The second Fᵉ level of four bosons on a centre of charge 4, by projecting the repulsion

Four identical spinless bosons of unit mass and charge −1 move around a fixed charge Z = 4. In the continuum and in atomic units, H = Σᵢ(pᵢ²/2 − 4/rᵢ) + Σᵢ<ⱼ 1/rᵢⱼ. The sector Fᵉ has L = 3 and even parity, with multiplets at E₁ ≤ E₂ ≤ …. Enclose E₂.

Bounds and ranges are rounded outwards (lower ends down, upper ends up), with levels without repulsion and the blocks' levels rounded down. The shares kept and each step's gap come from the printed numbers.

Without repulsion the orbitals lie at −8/n², and Fᵉ begins with 1s²2p4f at −18.5; 1s²2p5f at −18.32; 1s²2p6f at −18.223. So E₂ ≥ −18.32. As Z → ∞ the second level becomes 1s²2p5f. The hydrogenic Slater integrals of 1s²2p5f, in units of Z, are F⁰ = 5/8 for 1s²; F⁰ = 59/243, G¹ = 112/2187 for 1s2p; F⁰ = 0.04000, G³ = 1.160×10⁻⁵ for 1s5f; F⁰ = 0.03985, F² = 0.004775, G² = 0.001879, G⁴ = 0.001238 for 2p5f.

For a projector P on pair functions, Cauchy–Schwarz gives 1/r₁₂ ≥ P(P r₁₂ P)⁻¹P (Bazley). With a single function this replaces ⟨1/r₁₂⟩ by 1/⟨r₁₂⟩. At Z = 4 the six pairs of 1s²2p5f Fᵉ are:
pair | number | ⟨1/r₁₂⟩ | ⟨r₁₂⟩ | share kept
1s² S | 1 | F⁰ = 2.500 | 0.5469 | 73%
1s2p P° | 2 | F⁰ + G¹/3 = 1.039 | 1.277 | 75%
1s5f F° | 2 | F⁰ + G³/7 = 0.1600 | 7.885 | 79%
2p5f Fᵉ | 1 | F⁰ − F²/5 − 3G²/35 + G⁴/21 = 0.1552 | 7.994 | 81%
Summed over pairs, that keeps 3.77 of a repulsion of 5.05.

Let P cover all pairs from 1s, 2p, 4f–5f, so that a boson outside this set feels no repulsion. Lower all omitted orbitals of each l to the first of them, written for instance ≥3d (Fox). This comparison Hamiltonian splits into blocks. The inner block, with all four in the set, has 62 states, starting at −14.593 and −14.339. The others have infinitely degenerate levels. Here are the lowest few, one for each symmetry of the core, which is named by its largest component:
1s² S + ≥3d, ≥3d: −14.165 − 8/9 − 8/9 ≥ −15.943
1s²5f F° + ≥3p: −14.288 − 8/9 ≥ −15.177
1s²2p P° + ≥6f: −14.600 − 8/36 ≥ −14.823
The first undercuts −14.339, so E₂ ≥ −15.943.

Next we add hydrogenic shells or compact orbitals r^(l+j) exp(−8r), j = 0, 1, …, whose one-boson levels are also replaced by lower bounds. Compact (1,1) means one s and one p in all. At each step E₂ lies above the lesser of the two block columns, and below full CI in the same orbitals, all verified in interval arithmetic. Gaps are relative to 4.163, the best CI energy's rise above −18.32, and times leave out the integrals and the other moves.
step | added | states | inner block's second level | lowest other block | CI | gap | seconds | other moves tried, and their gaps
1 | 1s, 2p, 4f–5f | 62 | −14.339 | S + ≥3d, ≥3d at −15.943 | −13.378 | 62% | 0.3 | –
2 | 3p–4p, 3d–4d, 6f | 1328 | −14.639 | P° + ≥7f at −14.849 | −13.921 | 22% | 0.7 | –
3 | compact (1,1) | 2078 | −14.332 | P° + ≥7f at −14.542 | −13.985 | 13% | 0.8 | 5d, 7f–8f, 5g: 19%
4 | compact (2,2,1) | 4482 | −14.206 | P° + ≥7f at −14.416 | −14.049 | 8.8% | 1.2 | 5d, 7f–8f, 5g: 9.9%
5 | 5d, 7f–8f, 5g | 17915 | −14.267 | P° + ≥9f at −14.350 | −14.127 | 5.4% | 4.5 | –
6 | compact (3,3,2,1) | 37570 | −14.222 | P° + ≥9f at −14.306 | −14.149 | 3.8% | 11 | 9f–10f: 4.4%
7 | compact (5,4,3,2) | 73178 | −14.203 | P° + ≥9f at −14.287 | −14.157 | 3.1% | 22 | –
Step 2 moves the limiting block's ≥3d to ≥5d for two bosons, worth 8(1/9 − 1/25 + 1/9 − 1/25) = 1.14, and the bound, now set by P° + ≥7f, gains 1.094. Step 5 moves the limiting block's ≥7f to ≥9f, worth 8(1/49 − 1/81) = 0.0645, and the bound, now set by P° + ≥9f, gains 0.066. The block P° + ≥9f still limits the last step. Further shells weren't added, within the limits set on the ladder. Thus −14.287 ≤ E₂ ≤ −14.157, from step 7.

These diagnostics are uncertified, and use unrounded values. The last CI state's repulsion of 3.35 comes mainly from the pair symmetries below. The fourth column is the share that the projection misses in each step's own CI state. The last is how far the second inner level, whichever state that then is, falls if this symmetry's repulsion is dropped.
symmetry | pairs | repulsion | missed at steps 1–7 | fall
S | 1.00 | 2.20 | 27%, 26%, 6.3%, 2.8%, 2.8%, 1.9%, 1.5% | 2.31
P° | 2.00 | 0.961 | 25%, 2.8%, 2.1%, 1.4%, 1.4%, 0.88%, 0.59% | 1.50
F° | 2.00 | 0.131 | 11%, 2.8%, 2.8%, 2.8%, 0.39%, 0.39%, 0.39% | 0.195
Fᵉ | 1.00 | 0.0643 | 11%, 5.4%, 5.4%, 5.3%, 0.68%, 0.67%, 0.66% | 0.0648
In all 0.040 is missed, 83% of it in S pairs, against a last gap of 0.130 that includes a drop of 0.084 to the block P° + ≥9f. Traces aside, the CI state (in brackets, the inner block's) has 1.998 (1.998) s, 1.002 (1.001) p and 1.000 (1.000) f bosons, and in unscreened orbitals it includes 17% (23%) 1s²2p8f, 16% (18%) 1s²3p8f, 16% (14%) 1s²2p7f and 15% (11%) 1s²3p7f.

A core with L = 0 and even parity can't couple with a free boson to Fᵉ. The Fᵉ continuum starts at the lowest P° level of three bosons, which a separate calculation puts in [−14.15, −14.14]. So E₂ is bound by 0.007 to 0.147. Step 7's other eigenvalues put E₁ in [−14.287, −14.175]. With the inner block's next level in place of its second, the best step gives only E₃ ≥ −14.287, which proves no gap above E₂.

Beyond first order, Δ = E₂ + (229/200)Z² − 1.26353Z lies in [−1.022, −0.891]. Projection and CI at other charges give:
Z = 6 (1s, 2p–3p, 3d–4d, 4f–9f + 14 compact): E₂ in [−34.648, −34.530], Δ in [−1.010, −0.891]
Z = 10 (1s, 2p–3p, 3d, 4f–8f + 14 compact): E₂ in [−102.996, −102.735], Δ in [−1.132, −0.870]